The order of the low levels of LiHeH₂⁵⁺ (line, R = 0.8 bohr)

Two electrons move in the continuum around fixed nuclei: Li, H(1), H(2) and He lie on a line in that order, with spacing R, where R = 0.8. In atomic units Ĥ = h₁ + h₂ + 1/r₁₂, with h = −∇²/2 − 3/r_Li − 1/r_H(1) − 1/r_H(2) − 2/r_He. Energies omit the nuclear repulsion, 1/0.8 + 2/0.8 + 3/0.8 + 2/1.6 + 3/1.6 + 6/2.4 = 13.125. The point group is C∞v, of whose rotations about the z axis only multiples of 45° are used to sort the states. Levels are numbered 1¹Σ⁺, 2¹Σ⁺, … in each sector. How much of their order can be proved?

Bounds are rounded outwards (lower ones down, upper ones up). Gaps come from the printed numbers.

The states of h below −1.1 are counted by the eigenvalues above 1 of its Birman–Schwinger kernel. Expanding that in 2024 Sturmians, with a bound on the rest, shows that eigenvalue number 32 is at most 0.983, so there are only 31: 11×σ + 6×π + 3×δ + φ. Gaussian orbitals |i⟩ approximate those, and 2×π + 2×σ more allow for correlation. Bounds on their residuals prove h ≥ Σ eᵢ|i⟩⟨i| − 1.1(1 − P), where P projects on all 37. These are the main ones used below, with their radius about the centre of charge, their mean inverse distance from each kind of centre (which shows where they sit) and their e:

orbital | √⟨r²⟩ | ⟨1/r_Li⟩ | ⟨1/r_H(1)⟩ | ⟨1/r_H(2)⟩ | ⟨1/r_He⟩ | e
1σ | 1.07 | 2.88 | 1.44 | 0.71 | 0.45 | −7.334
2σ | 1.18 | 0.70 | 0.99 | 1.64 | 1.62 | −5.512
3σ | 1.29 | 0.98 | 1.30 | 1.07 | 1.32 | −4.133
1π | 1.43 | 0.83 | 0.90 | 0.75 | 0.55 | −3.412
4σ | 2.0 | 0.83 | 0.71 | 0.51 | 0.41 | −2.806
2π | 1.8 | 0.64 | 0.64 | 0.70 | 0.68 | −2.592
5σ | 2.1 | 0.58 | 0.64 | 0.87 | 0.68 | −2.459

Without repulsion a configuration has its bare energy, the sum of its e. A state with an electron outside P is only known to lie above −7.334 − 1.1 = −8.434, a ceiling on every bound from these orbitals. Bazley's projection restores part of the repulsion: by Cauchy–Schwarz, 1/r₁₂ is at least the operator that is (Q r₁₂ Q)⁻¹ on a set Q of configurations and 0 elsewhere, so that replacement lowers every level. Here Q holds all 1369 products, and the true Ĥ in the same space gives upper bounds (110 s). Each gap is relative to the level's distance below the one-electron ion at −7.325.

level | leading configuration (uncertified) | its bare energy | lower | upper | gap
1¹Σ⁺ | (1σ)² 91% | −7.334 − 7.334 = −14.668 | −13.164 | −13.017 | 2.6%
1³Σ⁺ | 1σ 2σ 98% | −7.334 − 5.512 = −12.846 | −12.279 | −12.256 | 0.47%
2¹Σ⁺ | 1σ 2σ 88% | −7.334 − 5.512 = −12.846 | −12.173 | −12.113 | 1.3%
2³Σ⁺ | 1σ 3σ 97% | −7.334 − 4.133 = −11.467 | −10.768 | −10.726 | 1.2%
3¹Σ⁺ | 1σ 3σ 89% | −7.334 − 4.133 = −11.467 | −10.591 | −10.464 | 4.0%
1³Π | 1σ 1π 94% | −7.334 − 3.412 = −10.746 | −10.054 | −10.029 | 0.92%
4¹Σ⁺ | (2σ)² 95% | −5.512 − 5.512 = −11.024 | −10.015 | −9.907 | 4.2%
1¹Π | 1σ 1π 89% | −7.334 − 3.412 = −10.746 | −10.001 | −9.962 | 1.5%
3³Σ⁺ | 1σ 4σ 89% | −7.334 − 2.806 = −10.140 | −9.536 | −9.512 | 1.1%
5¹Σ⁺ | 1σ 4σ 73% | −7.334 − 2.806 = −10.140 | −9.490 | −9.450 | 1.9%
2³Π | 1σ 2π 92% | −7.334 − 2.592 = −9.926 | −9.364 | −9.332 | 1.6%
2¹Π | 1σ 2π 85% | −7.334 − 2.592 = −9.926 | −9.323 | −9.269 | 2.8%
4³Σ⁺ | 1σ 5σ 82% | −7.334 − 2.459 = −9.793 | −9.295 | −9.260 | 1.8%

The same calculation puts every other level at −9.256 or above, so exactly 5·1 + 2·2 + 4·3 + 2·6 = 33 states lie lower, counting each level's spin and spatial degeneracy. The proved order is 1¹Σ⁺ < 1³Σ⁺ < 2¹Σ⁺ < 2³Σ⁺ < 3¹Σ⁺ < 1³Π < {4¹Σ⁺, 1¹Π} < 3³Σ⁺ < 5¹Σ⁺ < 2³Π < {2¹Π, 4³Σ⁺}, with overlapping enclosures in braces. Repulsion puts 1³Π below 4¹Σ⁺, although 1σ 1π starts 0.278 above (2σ)².

Separate Temple–Lehmann bounds with correlated Gaussians narrow 1¹Σ⁺ to [−13.028303, −13.028135], 1³Σ⁺ to [−12.257807, −12.257681] and 1³Π to [−10.03318, −10.03194].

Where one configuration makes up at least half of both a triplet and a singlet of the same symmetry, the best of these enclosures test Hund's rule. The means are those of the pure configuration in each spin:

configuration | levels | ⟨r₁₂⟩ | ⟨1/r₁₂⟩ | singlet − triplet | lower level
1σ 2σ | 1³Σ⁺, 2¹Σ⁺ | 1.90, 1.79 | 0.598, 0.750 | [0.084681, 0.144807] | triplet
1σ 3σ | 2³Σ⁺, 3¹Σ⁺ | 1.71, 1.59 | 0.739, 1.01 | [0.135, 0.304] | triplet
1σ 1π | 1³Π, 1¹Π | 1.56, 1.46 | 0.759, 0.892 | [0.03094, 0.07118] | triplet
1σ 4σ | 3³Σ⁺, 5¹Σ⁺ | 1.77, 1.73 | 0.666, 0.798 | [0.022, 0.086] | triplet
1σ 2π | 2³Π, 2¹Π | 2.08, 2.05 | 0.593, 0.657 | [0.009, 0.095] | triplet